Klein–Gordon levels of a spinless particle in the cut-off Coulomb potential, from both sides

In the continuum in two dimensions (ħ = c = 1, unit mass), (E − V)²ψ = (1 − ∇²)ψ with V = −0.8/(r + 10). Bound the lowest positive E for m = 0, |m| = 1 and |m| = 2. Errors are relative to the binding energy 1 − E.

Bounds are rounded outwards (lower ones down, upper ones up). Errors come from the printed numbers.

In each sector, and for any φ(r), completing a square gives 1 − ∇² ≥ M = 1 + φ′ + (2|m| + 1)φ/r − φ². A solution needs (E − V)² ≥ M somewhere, and V ≤ 0, so E ≥ inf L with L = V + √M. From above, a trial energy E < 1 is at or above the level once ⟨(E − V)²⟩ ≥ 1 + ⟨p²⟩ in some state, so any reduced radial function u gives E ≤ ⟨V⟩ + √(1 + ⟨p²⟩ − ⟨V²⟩ + ⟨V⟩²). From a simple start, and with coefficients from convex optimization, each step adds the term that does best and can be rounded and proved in interval arithmetic, with near ties going to the shorter formula. A few of the others, picked by rank, are compared with it, using unrounded and uncertified optima. The tables give L at a few radii, the lower bound's error, and the time to round and prove it. Errors are measured from the middle of a validated node count's interval.

Take m = 0.
1. With φ = 0.13, M = 0.13/r + 0.9831 and L ≥ 0.9506, tightest at r ≈ 4.0.
2. Adding e^(−0.2r) removes 93% of the error. That gain would be 94% as large with r e^(−0.05r) and 54% with r/(1 + r²). With φ = 0.178 − 0.175e^(−0.2r), M = 0.178/r + 0.968316 − 0.175e^(−0.2r)/r + 0.0973e^(−0.2r) − 0.030625e^(−0.4r) and L ≥ 0.95778, tightest at r ≈ 7.1.
3. Adding r e^(−0.1r) removes 73% of the error. That gain would be 96% as large with r/(100 + r²) and 4.4% with r/√(1 + r²). With φ = 0.251 − 0.245e^(−0.2r) − 0.01499r e^(−0.1r), M = 0.251/r + 0.936999 − 0.02998e^(−0.1r) + 0.00902398r e^(−0.1r) − 0.245e^(−0.2r)/r + 0.17199e^(−0.2r) − 0.0002247001r²e^(−0.2r) − 0.0073451r e^(−0.3r) − 0.060025e^(−0.4r) and L ≥ 0.95815, tightest at r ≈ 1.8 and 7.6.
4. Adding r/(100 + r²) removes 81% of the error. That gain would be 59% as large with r e^(−0.5r) and 3.6% with r e^(−0.05r). With φ = 0.2576 − 0.256e^(−0.2r) − 0.0088r e^(−0.1r) − 0.5425r/(100 + r²), φ′ + φ/r = 0.2576/r + 0.0512(r − 5)e^(−0.2r)/r + 0.00088(r − 20)e^(−0.1r) − 108.5/(100 + r²)² and L ≥ 0.958264, tightest at r ≈ 1.1, 5.7 and 14.
A node count gives 0.9582899 < E < 0.9582900.
step | L(0.7) | L(2.8) | L(6) | L(11) | L(20) | error | time
1 | 1.0064 | 0.9522 | 0.9524 | 0.9594 | 0.9681 | 18% | 20 ms
2 | 0.95805 | 0.95817 | 0.95783 | 0.95847 | 0.96269 | 1.2% | 60 ms
3 | 0.95922 | 0.95822 | 0.95818 | 0.95827 | 0.95863 | 0.34% | 0.1 s
4 | 0.958356 | 0.958315 | 0.958265 | 0.958274 | 0.958289 | 0.062% | 0.2 s
u = √r e^(−0.13r) has ⟨p²⟩ = 0.0169, ⟨V⟩ ≈ −0.04890 and ⟨V²⟩ ≈ 0.00256, so the root is about 1.00833 and E ≤ 0.9595 (2.9%). u = √r e^(−0.19√(r² + 36)) has ⟨p²⟩ ≈ 0.0174247, ⟨V⟩ ≈ −0.0502986 and ⟨V²⟩ ≈ 0.0026552, so the root is about 1.0086126 and E ≤ 0.958314 (0.058%). The Schrödinger level, near 0.9583868 with its rest mass, is too high by about 0.23%.

Take |m| = 1. As V ≥ −0.8/r, N = ½ + √(1 − 0.64) ≈ 1.10000 gives E ≥ N/√(N² + 0.64) ≥ 0.808 (629%).
1. With φ = 0.14, M = 0.42/r + 0.9804 and L ≥ 0.9711, tightest at r ≈ 10.
2. Adding e^(−0.1r) removes 95% of the error. That gain would be 96% as large with 1/(10 + r). With φ = 0.18 − 0.149e^(−0.1r), M = 0.54/r + 0.9676 − 0.447e^(−0.1r)/r + 0.06854e^(−0.1r) − 0.022201e^(−0.2r) and L ≥ 0.97352, tightest at r ≈ 6.8 and 18.
3. Adding r/(5 + r) removes 54% of the error. That gain would be 91% as large with r e^(−0.2r). With φ = 0.093 − 0.093e^(−0.1r) + 0.098r/(5 + r), M = 0.279/r + 0.991351 − 0.279e^(−0.1r)/r + 0.026598e^(−0.1r) − 0.008649e^(−0.2r) + 0.392/(5 + r) − 0.018228r/(5 + r) + 0.018228r e^(−0.1r)/(5 + r) − 0.098r/(5 + r)² − 0.009604r²/(5 + r)² and L ≥ 0.973587, tightest at r ≈ 4.8 and 15.
A node count gives 0.97364513 < E < 0.97364514.
step | L(3) | L(7.7) | L(13) | L(20) | L(30) | error | time
1 | 0.9970 | 0.9721 | 0.9716 | 0.9740 | 0.9772 | 9.7% | 20 ms
2 | 0.97567 | 0.97354 | 0.97358 | 0.97356 | 0.97409 | 0.47% | 60 ms
3 | 0.973689 | 0.973621 | 0.973597 | 0.973655 | 0.974177 | 0.22% | 0.1 s
u = r^(3/2) e^(−0.14r) has ⟨p²⟩ = 0.0196, ⟨V⟩ ≈ −0.035667 and ⟨V²⟩ ≈ 0.001371, so the root is about 1.009703 and E ≤ 0.97404 (1.5%). u = r^(3/2) e^(−0.179√(r² + 100)) has ⟨p²⟩ ≈ 0.01907549, ⟨V⟩ ≈ −0.03580434 and ⟨V²⟩ ≈ 0.00135888, so the root is about 1.00945459 and E ≤ 0.9736503 (0.020%).

Take |m| = 2. As V ≥ −0.8/r, N = ½ + √(4 − 0.64) ≈ 2.33303 gives E ≥ N/√(N² + 0.64) ≥ 0.9459 (202%).
1. With φ = 0.14, M = 0.7/r + 0.9804 and L ≥ 0.9809, tightest at r ≈ 19.
2. Adding r/√(400 + r²) removes 95% of the error. That gain would be 98% as large with r/(25 + r²). With φ = 0.053 + 0.1102r/√(400 + r²), M = 0.265/r + 0.997191 + 0.6612/√(400 + r²) − 0.0116812r/√(400 + r²) − 0.01214404r²/(400 + r²) − 0.1102r²/(400 + r²)^(3/2) and L ≥ 0.982039, tightest at r ≈ 11 and 26.
3. Adding r e^(−0.5r) removes 43% of the error. That gain would be 87% as large with 1/(5 + r). With φ = 0.052 + 0.1109r/√(400 + r²) − 0.025r e^(−0.5r), φ′ + 5φ/r = 0.26/r + 0.5545(480 + r²)/(400 + r²)^(3/2) + 0.0125(r − 12)e^(−0.5r) and L ≥ 0.982062, tightest at r ≈ 10 and 25.
A node count gives 0.98209278 < E < 0.98209279.
step | L(8) | L(14) | L(21) | L(30) | L(40) | error | time
1 | 0.9889 | 0.9818 | 0.9810 | 0.9819 | 0.9829 | 6.7% | 20 ms
2 | 0.982343 | 0.982061 | 0.982058 | 0.982058 | 0.982232 | 0.30% | 90 ms
3 | 0.982079 | 0.982081 | 0.982074 | 0.982086 | 0.982266 | 0.17% | 0.2 s
u = r^(5/2) e^(−0.13r) has ⟨p²⟩ = 0.0169, ⟨V⟩ ≈ −0.026153 and ⟨V²⟩ ≈ 0.000739, so the root is about 1.008387 and E ≤ 0.98224 (0.82%). u = r^(5/2) e^(−0.155√(r² + 144)) has ⟨p²⟩ ≈ 0.01740864, ⟨V⟩ ≈ −0.02654814 and ⟨V²⟩ ≈ 0.00075016, so the root is about 1.00864428 and E ≤ 0.9820962 (0.019%).

Without the node counts, the best bounds above put the steps from one of these levels to the next between 0.01527 and 0.01539, and between 0.008411 and 0.008510.